Particular solutions in a convex pentagon

The vertices are A(0, 0), B(5, 0), C(5, 1), D(1, 2) and E(0, 1), anticlockwise. Enclose the lowest eigenvalues of the continuum −∇² with hard walls.

Bounds are rounded outwards (lower ones down, upper ones up), and the relative error ε is rounded up.

In polar coordinates about a corner, with θ = 0 on the next side and continuous across the polygon, write [ν] = J_ν(2r) sin νθ. If ν is a multiple of 180°/angle, this vanishes on both adjacent sides. The sum u of the terms below solves −∇²u = 2²u exactly, and is fitted to be small on the walls. Every fit starts from an accurate finite-element estimate of the level.

corner | angle | terms | r, θ at (1.8, 0.8) | value there
A | 90° | −2.75[2] + 1.88[4] | 1.970, 24.0° | −0.264
B | 90° | 1.1[2] + 3.97[4] | 3.298, 76.0° | −1.000
C | 104.04° | 0.53[1.730] + 0.78[3.460] + 3.29[5.190] | 3.206, 17.6° | 1.223
D | 120.96° | 1.35[1.488] − 0.69[2.976] + 2.54[4.464] + 0.8[5.952] | 1.442, 78.7° | 0.739
E | 135° | 0.71[4/3] − 0.86[8/3] − 0.02[4] − 2[16/3] | 1.811, 83.7° | 0.300

side | u at its midpoint, corner by corner | proved bound on its size along the side
AB | 0.0557 + 0.1917 − 0.2384 = 0.0090 | 0.013
BC | −0.2931 − 0.2722 + 0.5629 = −0.0024 | 0.0048
CD | 1.1038 − 0.7858 − 0.3132 = 0.0048 | 0.017
DE | −1.0786 + 1.1775 − 0.0942 = 0.0047 | 0.0086
EA | 0.3822 − 0.6630 + 0.2883 = 0.0075 | 0.011

On the disc of radius 0.8 about (1.8, 0.8), the angular mean of u is 0.998 J₀(2r), whose square integrates to 0.998²π×0.8²(J₀² + J₁²), with J₀ = 0.455 and J₁ = 0.570 at the rim. So ‖u‖ ≥ 1.03. Then ε = (wall maximum)√area/‖u‖ ≤ 0.017√7.5/1.03 ≤ 0.046, and Moler–Payne puts a level between 2²/(1 ± ε), in [3.82, 4.20]. It is λ₁, since finite elements prove λ₂ ≥ 6.06. Longer sums, with the wavenumber refitted, give:

terms | relative error ε | lower | upper | time
16 | 0.030 | 3.89 | 4.14 | 0.1 s
24 | 0.0023 | 4.009 | 4.029 | 0.2 s
32 | 0.00012 | 4.01849 | 4.01946 | 0.3 s
40 | 1.2×10⁻⁵ | 4.018923 | 4.019021 | 0.3 s
48 | 1.4×10⁻⁵ | 4.01891 | 4.01903 | 0.5 s

With one corner left out and all 32 terms placed at the others, ε is 0.020 without D (ν = 1.488), 0.016 without E (ν = 4/3), 0.00062 without B (ν = 2), 0.00062 without C (ν = 1.730) and 6.2×10⁻⁵ without A (ν = 2).

Higher levels are enclosed in the same way, and numbered by finite-element bounds on their neighbours.

level | the one before ≤ | the next ≥ | ε, 48 terms | enclosure
2 | 4.02 | 8.39 | 9.2×10⁻⁶ | 6.11741 to 6.11753
3 | 6.12 | 11.1 | 1.6×10⁻⁵ | 8.48592 to 8.48620
4 | 8.49 | 13.0 | 0.00019 | 11.2875 to 11.2919